Choosing moments to bound the energy of a C₉H₇ cation with one triangle and one pentagon in the Hubbard model

The neutral parent is C₉H₇, with the SMILES [CH2]C1=C2C(=C2C=C)C=C1. Its nine carbons, numbered in that order, have one π orbital each, and the 10 bonds are 1–2–…–7, 8–9, 2–9, 3–5 and 4–8. The Hamiltonian is H = −t Σ hᵢⱼ + U Σ nᵢ↑nᵢ↓, where hᵢⱼ = Σσ (c†ᵢσ cⱼσ + h.c.) hops along a bond. Here t = 1 and U = 8, so energies are in units of t.

E₀ is the lowest energy of this finite lattice model with eight π electrons. Which of 10 families of constraints raise a lower bound on it most cheaply?

Bounds are rounded outwards (lower ones down, upper ones up), and in the table of candidates, shares between 1.5% and 2% are rounded down. Unless stated otherwise, gaps and percentages come from the printed numbers.

The Hückel levels are −2.575, −1.535, −1, −0.810, 0.249, 0.503, 1.466, 1.701 and 2, so eight free electrons close a shell below a gap of 1.059, at a total of −11.84. With the interaction, the best determinant found, which breaks spin symmetry with |n↑ − n↓| up to 0.97, gives E₀ ≤ −3.6406, and a Lanczos vector of spin 0 over 15,876 determinants gives E₀ ≤ −5.2001. Their difference, 1.5595, serves as the correlation energy.

A ground state makes the matrix ⟨A†B⟩ positive semidefinite for A, B in any list of operators, and has ⟨A†(Σnᵢ − 8)⟩ = 0, so the least ⟨H⟩ under these conditions is a lower bound. The first list has 1, cᵢσ, nᵢ, nᵢ↑nᵢ↓, cᵢ↑cᵢ↓, the spins Sᵢ and their adjoints. Averaging over spin rotations leaves 270 unknown moments, and the bound is −11.8243. No state has the optimal moments found. They make atom 6 empty, single and double with probabilities p₀ = 0.000, p₁ = 1.000 and p₂ = 0.000, for which Cauchy–Schwarz limits √(⟨h₅₆⟩² + ⟨h₆₇⟩²) to √(8p₁)(√p₀ + √p₂) = 0.00, yet they have √(0.853² + 1.800²) = 1.99.

At atom 2 the equations of motion are
  [c₂↑, H] = −c₁↑ − c₃↑ − c₉↑ + 8n₂↓c₂↑,
  [n₂↓c₂↑, H] = 8n₂↓c₂↑ − (n₂↓c₁↑ − S⁻₂c₁↓ + c†₁↓c₂↑c₂↓) − (n₂↓c₃↑ − S⁻₂c₃↓ + c†₃↓c₂↑c₂↓) − (n₂↓c₉↑ − S⁻₂c₉↓ + c†₉↓c₂↑c₂↓).
They suggest some of these 10 candidates, each taken together with adjoints, spin-rotated images and i ↔ j:
- Hubbard operators: nᵢ↓cᵢ↑ on the 9 atoms
- bond hops: c†ᵢσ cⱼσ′ on the 10 bonds
- spin-dressed electrons: Sᶻᵢcⱼ↑ + S⁻ᵢcⱼ↓ on the 10 bonds
- charge-dressed electrons: nᵢcⱼ↑ on the 10 bonds
- spin twists: Sᵢ×Sⱼ on the 10 bonds
- distant hops: c†ᵢσ cₖσ′ on the 12 pairs i, k two bonds apart
- distant pairs: cᵢσ cₖσ′ on the 12 pairs i, k two bonds apart
- two-site density matrices: ρ ⪰ 0 on the 10 bonds
- three-site density matrices: ρ ⪰ 0 on the 13 connected triples
- stationarity conditions: ⟨[H, A†B]⟩ = 0, true of any eigenstate, for A and B of the form cᵢ↑ or nᵢ↓cᵢ↑

Each round tries every candidate left. The table gives the share of the remaining gap that it closes, and in brackets the moments that it adds. Of those that close at least 2% and a third of the round's largest share, the best per added moment is kept. A row ends when its family is kept. We stop after six rounds. Figures for sets whose bounds aren't printed use unrounded values.

candidate | round 1 | round 2 | round 3 | round 4 | round 5 | round 6
Hubbard operators | 83% (108) | 73% (78)
bond hops | 73% (389) | 61% (369) | 7% (369) | 5% (327) | <0.1% (249) | 0.1% (249)
spin-dressed electrons | 0% (335) | 38% (305) | 43% (439)
charge-dressed electrons | 51% (333) | 15% (303) | 9% (437) | 15% (686) | 9% (532) | 8% (532)
spin twists | 0% (45) | 26% (45) | 7% (45) | 6% (45) | 0% (30) | 0% (30)
distant hops | 0.3% (503) | 13% (503) | 1.9% (479) | 9% (421) | 0% (409) | 0% (409)
distant pairs | 0.2% (240) | 10% (240) | 2% (216) | 7% (216) | 0% (204) | 0% (204)
two-site density matrices | 53% (30)
three-site density matrices | 85% (950) | 69% (920) | 42% (884) | 48% (737)
stationarity conditions | 0% (144) | 1.7% (134) | 2% (103) | 3% (103) | 10% (75)

round | added | moments | largest block | seconds for the kept set | E₀ ≥ | gap/correlation energy
1 | two-site density matrices | 300 | 18 | 0.2 | −8.3283 | 201%
2 | Hubbard operators | 378 | 18 | 0.2 | −6.0323 | 53%
3 | spin-dressed electrons | 817 | 38 | 0.7 | −5.6776 | 31%
4 | three-site density matrices | 1554 | 38 | 3.5 | −5.4477 | 16%
5 | stationarity conditions | 1629 | 38 | 4.6 | −5.4218 | 14%
6 | charge-dressed electrons | 2161 | 58 | 10 | −5.4051 | 13%

The spin-dressed electrons work together with the two-site density matrices: they raise the bound by under 0.001 in round 1, but by 1.175 in round 2. Once the Hubbard operators are in, the gain from three-site density matrices falls from 2.151 to 0.348. Leaving one family out of the final set multiplies its gap by 1.00 (two-site density matrices), 2.2 (Hubbard operators), 1.87 (spin-dressed electrons), 1.92 (three-site density matrices), 1.10 (stationarity conditions) and 1.08 (charge-dressed electrons).

Here are some uncertified moments of the optima found, beside the trial state's. Some spin correlations are left out.

moment | round 1 | round 2 | round 6 | trial state
⟨n₁⟩ | 0.911 | 0.976 | 0.968 | 0.967
⟨n₂⟩ | 0.966 | 0.889 | 0.904 | 0.922
⟨n₃⟩ | 0.807 | 0.785 | 0.770 | 0.756
⟨n₄⟩ | 0.817 | 0.800 | 0.788 | 0.761
⟨n₅⟩ | 0.830 | 0.800 | 0.782 | 0.766
⟨n₆⟩ | 0.923 | 0.940 | 0.947 | 0.952
⟨n₇⟩ | 0.904 | 0.984 | 0.978 | 0.979
⟨n₁↑n₁↓⟩ | 0.016 | 0.022 | 0.019 | 0.021
⟨n₂↑n₂↓⟩ | 0.056 | 0.043 | 0.041 | 0.040
⟨n₃↑n₃↓⟩ | 0.022 | 0.033 | 0.030 | 0.032
⟨n₄↑n₄↓⟩ | 0.029 | 0.036 | 0.032 | 0.032
⟨n₅↑n₅↓⟩ | 0.034 | 0.038 | 0.032 | 0.033
⟨n₆↑n₆↓⟩ | 0.047 | 0.034 | 0.034 | 0.033
⟨n₇↑n₇↓⟩ | 0.022 | 0.027 | 0.022 | 0.024
⟨h₁₂⟩ | 1.046 | 0.847 | 0.784 | 0.854
⟨h₂₃⟩ | 1.117 | 0.752 | 0.630 | 0.518
⟨h₂₉⟩ | 1.179 | 0.829 | 0.626 | 0.486
⟨h₃₄⟩ | 0.894 | 0.851 | 0.824 | 0.894
⟨h₃₅⟩ | 1.009 | 0.895 | 0.918 | 0.948
⟨h₄₅⟩ | 1.056 | 0.878 | 0.875 | 0.927
⟨h₄₈⟩ | 1.077 | 0.781 | 0.653 | 0.541
⟨S₁·S₂⟩ | – | – | −0.484 | −0.554
⟨S₂·S₃⟩ | – | – | −0.110 | −0.048
⟨S₂·S₉⟩ | – | – | −0.218 | −0.162
⟨S₃·S₄⟩ | – | – | −0.172 | −0.183
⟨S₃·S₅⟩ | – | – | −0.243 | −0.237
⟨S₄·S₅⟩ | – | – | −0.208 | −0.225

With the multipliers checked in interval arithmetic, the families kept give −5.4051 ≤ E₀ ≤ −5.2001. For other values of U, here is the bracket with the first list and Hubbard operators, and the share of it that one more family closes.

U | 1 | 2 | 4 | 16
E₀ ≤ | −10.182 | −8.851 | −7.006 | −3.960
E₀ ≥ | −10.277 | −9.174 | −7.777 | −5.228
bond hops | 1% | 4% | 6% | 1%
spin-dressed electrons | 59% | 61% | 59% | 57%
charge-dressed electrons | 30% | 24% | 17% | 35%
spin twists | 0% | 0% | 0% | 0%
distant hops | 0% | 0% | 0% | 0%
distant pairs | 0% | 0% | 0% | 0%
two-site density matrices | 1% | 2% | 9% | 53%
three-site density matrices | 28% | 36% | 44% | 73%
stationarity conditions | 0.5% | 0.4% | 0.4% | 1%